The ²I terms of g¹⁵ with Coulomb repulsion on a sphere: a test of Hund's first rule by pair counting

15 electrons occupy the 18 states of one l = 4 shell, without spin–orbit coupling. With n_λ the number of pairs of orbital angular momentum λ,
H = 100 n₀ + 17 n₁ + 20 n₂ − 7 n₃ − n₄ − 17 n₅ − 6 n₆ − 18 n₇ + 20 n₈,
scaled and rounded from Coulomb repulsion on a sphere's surface, less its monopole part. Bound E, the lowest of the two ²I terms, and compare it with the term that Hund's rules pick.

Bounds are rounded outwards (lower ones down, upper ones up), and the distance to Hund's term up. Gaps and percentages come from the printed numbers.

Hund's term ⁴M occurs once and contains the determinant with m = 4, …, −4 up and m = 4, 3, 2, 1, 0, −1 down. That has n₀ = 2/3, n₁ = 6, n₂ = 10/3, n₃ = 14, n₄ = 6, n₅ = 295/13, n₆ = 26/3, n₇ = 420/13 and n₈ = 34/3, so E(⁴M) ≈ −661.31.

Minimizing ⟨H⟩ over mean n_λ ≥ 0, under conditions that every state obeys, bounds E from below. Of the 105 pairs, spin 1/2 makes Y = n₁ + n₃ + n₅ + n₇ = S(S + 1)/2 + 3·15·13/8 = 147/2 triplets. L = 6 fixes X = 2 n₁ + 6 n₂ + 12 n₃ + 20 n₄ + 30 n₅ + 42 n₆ + 56 n₇ + 72 n₈ at 42 + 15·13·20 = 3942. So E ≥ −1454.5, at n₅ ≈ 57.58, n₆ = 63/2 and n₇ = 207/13. The squares of the charge and spin multipoles of rank k ≤ 8 can't be negative: G_k = 15 + 2 Σ R_k n_λ ≥ 0 and G′_k = 45 + 2 (Σ_(λ odd) − 3 Σ_(λ even)) R_k n_λ ≥ 0, with the 6j symbol R_k = 9(−1)^λ{4 4 λ; 4 4 k}. The three holes form pairs too. In a channel of w = 2λ + 1 (singlet) or 3(2λ + 1) (triplet) states, reordering the operators counts h_λ = n_λ + w(1 − 2·15/18) ≥ 0 of them, so n₀ ≥ 2/3, n₁ ≥ 6, n₂ ≥ 10/3, n₃ ≥ 14, n₄ ≥ 6, n₅ ≥ 22, n₆ ≥ 26/3, n₇ ≥ 30 and n₈ ≥ 34/3. With v particles unpaired (the seniority), the quasi-spin Casimir gives n₀ = (15 − v)(5 − v)/36. Only v = 3 occurs here, so n₀ = 2/3.

Each step imposes the violated condition that raises the bound most. Only the closest runners-up are named, and bounds come from the unrounded minima.
1. G₂ = 15 + (1540 n₀ + 1309 n₁ + 883 n₂ + 334 n₃ − 230 n₄ − 665 n₅ − 791 n₆ − 392 n₇ + 784 n₈)/770 is −75.2 there. Imposing G₂ ≥ 0 gives E ≥ −949.4, at n₃ ≈ 25.37, n₄ ≈ 25.50, n₇ ≈ 48.13 and n₈ ≈ 6.00. In its place, n₈ ≥ 34/3 would give −1146.7, G′₆ (which was −45) would give −1248.2 and n₁ ≥ 6 would give −1256.9.
2. G₄ = 15 + (2002 n₀ + 1001 n₁ − 299 n₂ − 949 n₃ − 467 n₄ + 581 n₅ + 721 n₆ − 784 n₇ + 196 n₈)/1001 is −57.5 there. Imposing G₄ ≥ 0 gives E ≥ −739.1, at n₁ ≈ 13.81, n₃ ≈ 19.15, n₆ ≈ 28.46, n₇ ≈ 40.54 and n₈ ≈ 3.04. In its place, n₅ ≥ 22 would give −789.9, G′₇ (which was −42) would give −841.5 and n₈ ≥ 34/3 would give −846.4.
3. Imposing n₀ ≥ 2/3 gives E ≥ −697.9, at n₀ = 2/3, n₁ ≈ 13.23, n₃ ≈ 19.01, n₆ ≈ 28.10, n₇ ≈ 41.25 and n₈ ≈ 2.74. In its place, n₅ ≥ 22 would give −713.0.
4. Imposing n₅ ≥ 22 gives E ≥ −671.8, at n₀ = 2/3, n₁ ≈ 0.975, n₃ ≈ 29.41, n₅ = 22, n₆ ≈ 15.84, n₇ ≈ 21.11 and n₈ ≈ 15.00. In its place, G₈ (which was −14) would give −679.5.
5. Imposing n₂ ≥ 10/3 gives E ≥ −666.5, at n₀ = 2/3, n₁ ≈ 1.80, n₂ = 10/3, n₃ ≈ 24.27, n₅ = 22, n₆ ≈ 14.57, n₇ ≈ 25.43 and n₈ ≈ 12.93. In its place, n₇ ≥ 30 would give −669.4.
6. Imposing n₁ ≥ 6 gives E ≥ −664.6, at n₀ = 2/3, n₁ = 6, n₂ = 10/3, n₃ = 413/32, n₄ ≈ 9.00, n₅ = 22, n₆ ≈ 8.07, n₇ ≈ 32.59 and n₈ ≈ 10.43. In its place, G₇ (which was −15) would give −665.2.
7. Imposing n₃ ≥ 14 gives E ≥ −657.4, at n₀ = 2/3, n₁ = 6, n₂ = 10/3, n₃ = 14, n₄ ≈ 7.06, n₅ = 22, n₆ ≈ 9.82, n₇ = 63/2 and n₈ ≈ 10.61. In its place, n₈ ≥ 34/3 would give −658.8.
8. Imposing n₈ ≥ 34/3 gives E ≥ −642.6, at n₀ = 2/3, n₁ = 6, n₂ = 10/3, n₃ = 14, n₄ = 521/88, n₅ ≈ 23.80, n₆ ≈ 10.25, n₇ ≈ 29.70 and n₈ = 34/3.
9. Imposing n₇ ≥ 30 gives E ≥ −641.2, at n₀ = 2/3, n₁ = 6, n₂ = 10/3, n₃ = 14, n₄ = 69/11, n₅ = 47/2, n₆ = 653/66, n₇ = 30 and n₈ = 34/3. In its place, n₄ ≥ 6 would give −642.3.
Now all 25 hold. The linear program's multipliers give a certificate, in which no term after the first is negative in this sector. Using Σ n_λ = 105,
H = −14105/22 + (1061/11) h₀ + (196/11) h₂ + (304/11) h₁ + (65/11) h₃ + (361/11) h₈ + (54/11) h₇ − (151/11) (Y − 147/2) − (5/22) (X − 3942) ≥ −14105/22.

The best ²I vector in 12 determinants, with n_λ ≈ 0.67, 6.00, 3.89, 14.25, 6.48, 22.17, 9.09, 31.08, 11.37, gives E ≤ −623.0. Its excess of 18.2 over −641.2 comes from the certificate's terms (multiplier times value in the unrounded state), led by (196/11)·0.558 for h₂ (55%), (54/11)·1.08 for h₇ (29%), (65/11)·0.255 for h₃ (8%) and (361/11)·0.0407 for h₈ (7%). The other 1% is rounding. The linear program (6 ms) leaves a gap of 47% of 38.4, that vector's distance to ⁴M. For O cubic in the fermion operators, O†O + OO† ≥ 0 has no three-body part. These T1 and T2 conditions (0.1 s) raise the bound to −640.7 (gap 46%).
So 20.6 ≤ E − E(⁴M) ≤ 38.4, with the lower bound from the run with T1 and T2, whose own certificate isn't printed. The ²I terms obey Hund's first rule, as is proved from step 7 on.

Lower and upper bounds on the lowest term of each of these types, measured from ⁴M:
term | how many | linear program | + T1, T2 | at most
²D | 2 | 31.3 | 31.3 | 34.7
²F | 2 | 27.9 | 27.9 | 49.0
²G | 3 | 25.1 | 25.1 | 31.3
²H | 3 | 22.8 | 22.8 | 28.1
²I | 2 | 20.1 | 20.6 | 38.4
²K | 2 | 18.4 | 19.2 | 22.1
²L | 2 | 17.8 | 17.8 | 20.3
²M | 1 | 19.9 | 21.3 | 47.2
²N | 1 | 37.2 | 37.2 | 37.4